Necessary and sufficient conditions for the well sech⁴(r) to bind in two dimensions

In the continuum in two dimensions, H = −∇² − g v(r) (ħ = 1, mass ½), with v(r) = sech⁴(r). For angular momenta m = 1, 2, 3, 4, 5, 6 and 10, bound the coupling at which the first bound state appears.

Bounds and their coefficients are rounded outwards (lower bounds down, sufficient couplings up). The table of lower bounds and the errors come from the printed numbers.

With t = ln r and λ = m, a sector binds exactly when some w(t), which stands for the radial function, has ∫(w′² + λ²w²) dt < g∫q w² dt, where q = r²v. Hölder's inequality and the sharp Sobolev inequality on the line then require g^p I(p) ≥ C(2λ)^(2p−1), with I(p) = ∫q^p dt and C = p^p Γ(p)²/((p − 1)^(p−1) Γ(2p)) (Glaser–Martin–Grosse–Thirring). p = 1 is Bargmann's condition.

I(1) = ∫ r sech⁴(r) dr ≈ 0.295431, so g ≥ 6.7697λ
I(5/4) = ∫ r^(3/2) sech⁵(r) dr ≈ 0.174181, so g ≥ 10.436λ^(6/5)
I(3/2) = ∫ r² sech⁶(r) dr ≈ 0.105316, so g ≥ 11.451λ^(4/3)
I(2) = ∫ r³ sech⁸(r) dr ≈ 0.0403109, so g ≥ 11.502λ^(3/2)
I(3) = ∫ r⁵ sech¹²(r) dr ≈ 0.00651206, so g ≥ 10.340λ^(5/3)
I(4) = ∫ r⁷ sech¹⁶(r) dr ≈ 0.00112311, so g ≥ 9.3731λ^(7/4)
I(6) = ∫ r¹¹ sech²⁴(r) dr ≈ 0.0000366095, so g ≥ 8.1877λ^(11/6)
p → ∞ is Hardy's bound. q peaks at r ≈ 0.772, where dq/dr = 2r(1 − 2r tanh(r)) sech⁴(r) vanishes, and q ≤ 0.20048 gives g ≥ 4.9880λ².

The resulting lower bounds on g are:
m | p = 1 | 5/4 | 3/2 | 2 | 3 | 4 | 6 | ∞
1 | 6.76 | 10.4 | 11.45 | 11.50 | 10.3 | 9.37 | 8.18 | 4.98
2 | 13.5 | 23.9 | 28.8 | 32.53 | 32.82 | 31.5 | 29.1 | 19.9
3 | 20.3 | 39.0 | 49.5 | 59.7 | 64.52 | 64.09 | 61.3 | 44.8
4 | 27.0 | 55.0 | 72.7 | 92.0 | 104.2 | 106.04 | 103.9 | 79.8
5 | 33.8 | 71.9 | 97.9 | 128 | 151.1 | 156.70 | 156.5 | 124
6 | 40.6 | 89.6 | 124 | 169 | 204 | 215.5 | 218.66 | 179
10 | 67.6 | 165 | 246 | 363 | 479 | 527 | 557.8 | 498

Any trial w gives a sufficient coupling, the left side's integral over the right's. Calogero's has a kink at r = R, and the Sobolev optimizers are smooth.
m = 1: min(r/R, R/r) with R = 0.71 gives 2/0.13832, or 14.5. sech(ln(r/0.68)) gives (8/3)/0.225743, or 11.82.
m = 2: min(r/R, R/r)² with R = 0.74 gives 4/0.086425, or 46.3. sech²(ln(r/0.7)) gives (32/5)/0.190457, or 33.61.
m = 3: min(r/R, R/r)³ with R = 0.76 gives 6/0.061827, or 97.1. sech²(3 ln(r/0.73)/2) gives (48/5)/0.147905, or 64.91.
m = 4: min(r/R, R/r)⁴ with R = 0.77 gives 8/0.047802, or 168. sech³(4 ln(r/0.73)/3) gives (512/35)/0.137597, or 106.315.
m = 5: min(r/R, R/r)⁵ with R = 0.77 gives 10/0.038855, or 258. sech³(5 ln(r/0.74)/3) gives (128/7)/0.115554, or 158.25.
m = 6: min(r/R, R/r)⁶ with R = 0.77 gives 12/0.032676, or 368. sech⁵(6 ln(r/0.74)/5) gives (2048/77)/0.121293, or 219.29.
m = 10: min(r/R, R/r)¹⁰ with R = 0.77 gives 20/0.019882, or 1006. sech⁸(5 ln(r/0.75)/4) gives (131072/2431)/0.0955176, or 564.48.

A validated node count gives the true thresholds, and relative errors are measured from the middle of its interval. The table has them for the better upper bound and for the best finite p above. Its last columns share out the latter's loss, unless that is negligible, between the two inequalities, in the true state (uncertified).
m | between | upper bound's error | p | its error | Hölder's share | Sobolev's
1 | 11.708 and 11.709 | 0.95% | 2 | 1.8% | 70% | 30%
2 | 33.290 and 33.291 | 0.96% | 3 | 1.4% | 64% | 36%
3 | 64.792 and 64.793 | 0.18% | 3 | 0.42% | 71% | 29%
4 | 106.2412 and 106.2413 | 0.069% | 4 | 0.19% | 74% | 26%
5 | 157.651 and 157.652 | 0.38% | 4 | 0.60% | 61% | 39%
6 | 219.029 and 219.030 | 0.12% | 6 | 0.17% | 62% | 38%
10 | 564.263 and 564.264 | 0.038% | 6 | 1.1% | 54% | 46%